Is the CCSD density matrix that of any state? The phosphaethynolate ion (PCO⁻) with C–O at 2 Å, (12e, 10o)

The model geometry is linear, with these bond lengths in Å: C–O 1.20; C–P 1.62. From there C–O is set to 2 Å, the pieces moving rigidly. H is the Coulomb Hamiltonian of 12 electrons in the 10 natural orbitals of a ¹A₁ CASSCF/def2-SVP solution, with 9 inner orbitals (7 a₁, 1 b₁, 1 b₂) kept full. This finite model is defined by its integrals in double precision, and its lower bounds say nothing about the continuum.

Orbitals (C2v labels; main atomic weights):
1 (b₁), 2 (b₂): O 2pπ
3 (a₁): σ(C–P); P 3p 47%, C 2s 42%
4 (b₁), 5 (b₂): π(C–P); P 3p 59%, C 2p 41%
6 (a₁): σ(C–O); O 2p 39%, C 2p 37%
7 (a₁): σ*(C–O); O 2p 59%, C 2p 19%
8 (b₁), 9 (b₂): π*(C–P); C 2p 56%, P 3p 39%
10 (a₁): σ*(C–P); P 3p 43%, C 2p 25%, C 2s 17%

The determinant Φ with occupations |2222220000⟩ lies at −453.0199 hartree. E is H's lowest singlet eigenvalue, in millihartree (mEh) from there, and −E will be called the correlation energy. Which positivity conditions do the CCSD moments break, and does that take the CCSD energy below E?

Energy bounds are rounded outwards (lower ones down, upper ones up), and the Hartree–Fock, MP2, CCSD and CCSD(T) energies towards E. The bounds' gaps, and the percentages that follow, come from the printed numbers.

⟨H⟩ is linear in the one- and two-electron density matrices (the moments), so its minimum under conditions that every state obeys is a lower bound, here certified in interval arithmetic. The minimizing moments are called the optimum. With annihilators a, occupations n = a†a and their total N, ⟨B†B⟩ ≥ 0 for any linear combination B of monomials aa (D), a†a† (Q) or a†a (G). For aaa (T1) or a†aa (T2), the three-electron terms cancel in ⟨B†B + BB†⟩ ≥ 0. The moments are spin-invariant, and obey the sum rules ⟨X(N − 12)⟩ = ⟨XS_z⟩ = 0 for X = 1 or a†a.

Full CI (3,588 ¹A₁ functions) gives a state Ψ with the leading weights |2222220000⟩ 0.823, |2222202000⟩ 0.038, |2221120110⟩ 0.020, |2220220200⟩ 0.017, |2222020020⟩ 0.017, |1222211100⟩ 0.012. Ψ proves E ≤ −190.52 and is numerically exact, so a lower bound's gap to that is its own slack. MP2, CCSD (iterated from the CISD amplitudes) and CCSD(T) are floating-point values for the same H, on the restricted Hartree–Fock solution that Φ relaxes to. Its HOMO–LUMO gap is 0.51 hartree. In mEh from Φ, it lies at −16.85, MP2 at −161.83, CCSD at −183.70 and CCSD(T) at −188.37.

The CCSD moments are symmetrized matrix elements between its left (Λ) and right states. They obey the sum rules and give its energy, but since the two states differ, squares need not be positive. Like the optima, they are uncertified. In this selection, n with no arrow counts both spins, and S is an orbital's spin.
rounded mean of | Ψ | CCSD | DQG+T1+T2 | DQG
n₁, n₂ | 1.975 | 1.981 | 1.958 | 1.937
n₃ | 1.969 | 1.972 | 1.967 | 1.957
n₄, n₅ | 1.916 | 1.925 | 1.909 | 1.895
n₆ | 1.865 | 1.874 | 1.844 | 1.818
n₇ | 0.145 | 0.136 | 0.174 | 0.224
n₈, n₉ | 0.106 | 0.091 | 0.127 | 0.149
n₁₀ | 0.026 | 0.024 | 0.027 | 0.038
a†₇↑a†₇↓a₆↓a₆↑ | −0.196 | −0.195 | −0.198 | −0.214
a†₈↑a†₈↓a₄↓a₄↑ | −0.139 | −0.136 | −0.140 | −0.154
a†₇↑a†₇↓a₁↓a₁↑ | −0.050 | −0.049 | −0.048 | −0.058
S₆·S₇ | −0.019 | −0.016 | −0.019 | −0.035
S₄·S₈ | −0.018 | −0.015 | −0.016 | −0.013

An eigenvalue is the least value of a condition's mean square over B with coefficients of norm 1. For the CCSD moments:
condition | eigenvalue | its operator B
D | −0.00040 | 0.70 a₉↓a₈↑ − 0.70 a₉↑a₈↓ + …
Q | −0.00067 | 0.68 a†₄↑a†₅↓ − 0.68 a†₄↓a†₅↑ + 0.12 a†₁↑a†₂↓ − 0.12 a†₁↓a†₂↑ + …
G | −0.00068 | 0.43 a†₁↑a₈↑ + 0.43 a†₁↓a₈↓ − 0.43 a†₂↑a₉↑ − 0.43 a†₂↓a₉↓ − 0.29 a†₆↑a₇↑ + …
T1 | −0.00025 | 0.56 a₈↑a₇↓a₁↑ − 0.56 a₉↑a₇↓a₂↑ − 0.34 a₈↑a₇↑a₁↓ + 0.34 a₉↑a₇↑a₂↓ − 0.22 a₈↓a₇↑a₁↑ + …
T2 | −0.0012 | 0.33 n₇↑a₆↑ − 0.29 n₇↓a₇↑ + 0.24 a†₇↓a₇↑a₆↓ − 0.20 n₈↓a₇↑ − 0.20 n₉↓a₇↑ + …

CCSD violates D, for example on orbitals 3 [σ(C–P)], 4 [π(C–P)], 6 [σ(C–O)], 8 [π*(C–P)] and 10 [σ*(C–P)]. Take B₁ = a₄↑a₃↑, B₂ = a₆↑a₄↑ and B₃ = a₁₀↑a₈↑.
rounded mean of | Ψ | CCSD
B₁†B₁ = n₃↑n₄↑ | 0.94421 | 0.94931
B₂†B₂ = n₄↑n₆↑ | 0.89376 | 0.89949
B₃†B₃ = n₈↑n₁₀↑ | 0.00221 | 0.00106
B₁†B₂ = −n₄↑a†₃↑a₆↑ | −0.00055 | −0.00025
B₁†B₃ = a†₃↑a†₄↑a₁₀↑a₈↑ | 0.02891 | 0.02783
B₂†B₃ = a†₄↑a†₆↑a₁₀↑a₈↑ | −0.01804 | −0.01683
For B = 2B₁ − B₂ − 58B₃, the last column gives ⟨B†B⟩ = 4×0.94931 + 0.89949 + 3364×0.00106 + 4×0.00025 − 232×0.02783 − 116×0.01683 = −0.14527, against 3.30748 in Ψ.

CCSD violates Q, for example on orbitals 3 [σ(C–P)], 4 [π(C–P)] and 8 [π*(C–P)]. Take B₁ = a†₈↑a†₈↓, B₂ = a†₄↑a†₄↓ and B₃ = a†₃↑a†₃↓.
rounded mean of | Ψ | CCSD
B₁†B₁ = (1−n₈↑)(1−n₈↓) = 1 − n₈↑ − n₈↓ + n₈↑n₈↓ | 0.91960 | 0.93050
B₂†B₂ = (1−n₄↑)(1−n₄↓) = 1 − n₄↑ − n₄↓ + n₄↑n₄↓ | 0.02280 | 0.01991
B₃†B₃ = (1−n₃↑)(1−n₃↓) = 1 − n₃↑ − n₃↓ + n₃↑n₃↓ | 0.00482 | 0.00432
B₁†B₂ = a₈↓a₈↑a†₄↑a†₄↓ = a†₄↑a†₄↓a₈↓a₈↑ | −0.13876 | −0.13564
B₁†B₃ = a₈↓a₈↑a†₃↑a†₃↓ = a†₃↑a†₃↓a₈↓a₈↑ | −0.02930 | −0.02917
B₂†B₃ = a₄↓a₄↑a†₃↑a†₃↓ = a†₃↑a†₃↓a₄↓a₄↑ | 0.00571 | 0.00566
For B = B₁ + 7B₂ − 3B₃, the last column gives ⟨B†B⟩ = 0.93050 + 49×0.01991 + 9×0.00432 − 14×0.13564 + 6×0.02917 − 42×0.00566 = −0.01669, against 0.07352 in Ψ.

CCSD violates G, for example on orbitals 4, 5 [π(C–P)] and 8, 9 [π*(C–P)]. Take B₁ = a†₉↑a₄↓, B₂ = a†₈↑a₅↓ and B₃ = a†₄↑a₉↓.
rounded mean of | Ψ | CCSD
B₁†B₁ = n₄↓(1−n₉↑) = n₄↓ − n₄↓n₉↑ | 0.91552 | 0.92390
B₂†B₂ = n₅↓(1−n₈↑) = n₅↓ − n₅↓n₈↑ | 0.91552 | 0.92390
B₃†B₃ = (1−n₄↑)n₉↓ = n₉↓ − n₄↑n₉↓ | 0.01084 | 0.00701
B₁†B₂ = a†₄↓a₉↑a†₈↑a₅↓ = −a†₄↓a†₈↑a₉↑a₅↓ | −0.00243 | −0.00251
B₁†B₃ = a†₄↓a₉↑a†₄↑a₉↓ = −a†₄↑a†₄↓a₉↓a₉↑ | 0.01447 | 0.01480
B₂†B₃ = a†₅↓a₈↑a†₄↑a₉↓ = −a†₄↑a†₅↓a₉↓a₈↑ | −0.08584 | −0.08068
For B = B₁ − 4B₂ − 43B₃, the last column gives ⟨B†B⟩ = 0.92390 + 16×0.92390 + 1849×0.00701 + 8×0.00251 − 86×0.01480 − 344×0.08068 = −0.33885, against 4.85306 in Ψ.

CCSD violates T1, for example on orbitals 1 [O 2pπ], 3 [σ(C–P)], 4 [π(C–P)], 6 [σ(C–O)], 7 [σ*(C–O)] and 8 [π*(C–P)]. Take B₁ = a₄↑a₃↑a₁↑, B₂ = a₈↑a₆↑a₁↑ and B₃ = a₈↑a₇↑a₁↑ (braces are anticommutators).
rounded mean of | Ψ | CCSD
{B₁†, B₁} = n₁↑n₃↑n₄↑ + (1−n₁↑)(1−n₃↑)(1−n₄↑) = 1 − n₁↑ − n₃↑ − n₄↑ + n₁↑n₃↑ + n₁↑n₄↑ + n₃↑n₄↑ | 0.93233 | 0.94017
{B₂†, B₂} = n₁↑n₆↑n₈↑ + (1−n₁↑)(1−n₆↑)(1−n₈↑) | 0.03805 | 0.03633
{B₃†, B₃} = n₁↑n₇↑n₈↑ + (1−n₁↑)(1−n₇↑)(1−n₈↑) | 0.00319 | 0.00014
{B₁†, B₂} = [n₁↑ + (1−n₁↑)]a†₃↑a†₄↑a₈↑a₆↑ = a†₃↑a†₄↑a₈↑a₆↑ | −0.00075 | 0.00006
{B₁†, B₃} = [n₁↑ + (1−n₁↑)]a†₃↑a†₄↑a₈↑a₇↑ = a†₃↑a†₄↑a₈↑a₇↑ | 0.00917 | 0.00818
{B₂†, B₃} = [n₁↑n₈↑ − (1−n₁↑)(1−n₈↑)]a†₆↑a₇↑ = −(1 − n₁↑ − n₈↑)a†₆↑a₇↑ | −0.00031 | −0.00204
For B = B₁ − 4B₂ − 76B₃, the last column gives ⟨B†B + BB†⟩ = 0.94017 + 16×0.03633 + 5776×0.00014 − 8×0.00006 − 152×0.00818 − 608×0.00204 = −0.15407, against 18.39025 in Ψ.

The lower bounds L are:
conditions | L | gap over −E | seconds
DQ | −1687.23 | 786% | 0.5
DQG | −229.20 | 20% | 0.5
DQG+T1 | −216.88 | 14% | 2.0
DQG+T1+T2 | −196.38 | 3.1% | 12
Each comes with an identity ⟨H⟩ − L = a sum of squares, which holds for any moments that obey the sum rules. Split by condition, the certificates found give, in mEh:
certificate | moments | D | Q | G | T1 | T2 | rounding | ⟨H⟩ − L
DQ | Ψ | 143.69 | 1353.01 | – | – | – | 0.01 | 1496.71
DQ | CCSD | 143.72 | 1359.81 | – | – | – | 0.00 | 1503.53
DQG | Ψ | 1.93 | 8.77 | 27.96 | – | – | 0.02 | 38.68
DQG | CCSD | 1.86 | 8.55 | 35.09 | – | – | 0.00 | 45.50
DQG+T1 | Ψ | 0.22 | 3.31 | 14.90 | 7.91 | – | 0.02 | 26.36
DQG+T1 | CCSD | 0.20 | 3.04 | 22.43 | 7.51 | – | 0.00 | 33.18
DQG+T1+T2 | Ψ | 0.00 | 0.23 | 0.65 | 0.03 | 4.94 | 0.01 | 5.86
DQG+T1+T2 | CCSD | 0.00 | 0.37 | 3.45 | 0.03 | 8.83 | 0.00 | 12.68

CCSD is at least 6.82 mEh above E (about 3.6% of −E), although no state has its moments. CCSD(T) is at least 2.15 mEh above E (about 1.1% of −E). MP2 is at least 28.69 mEh above E (about 15% of −E).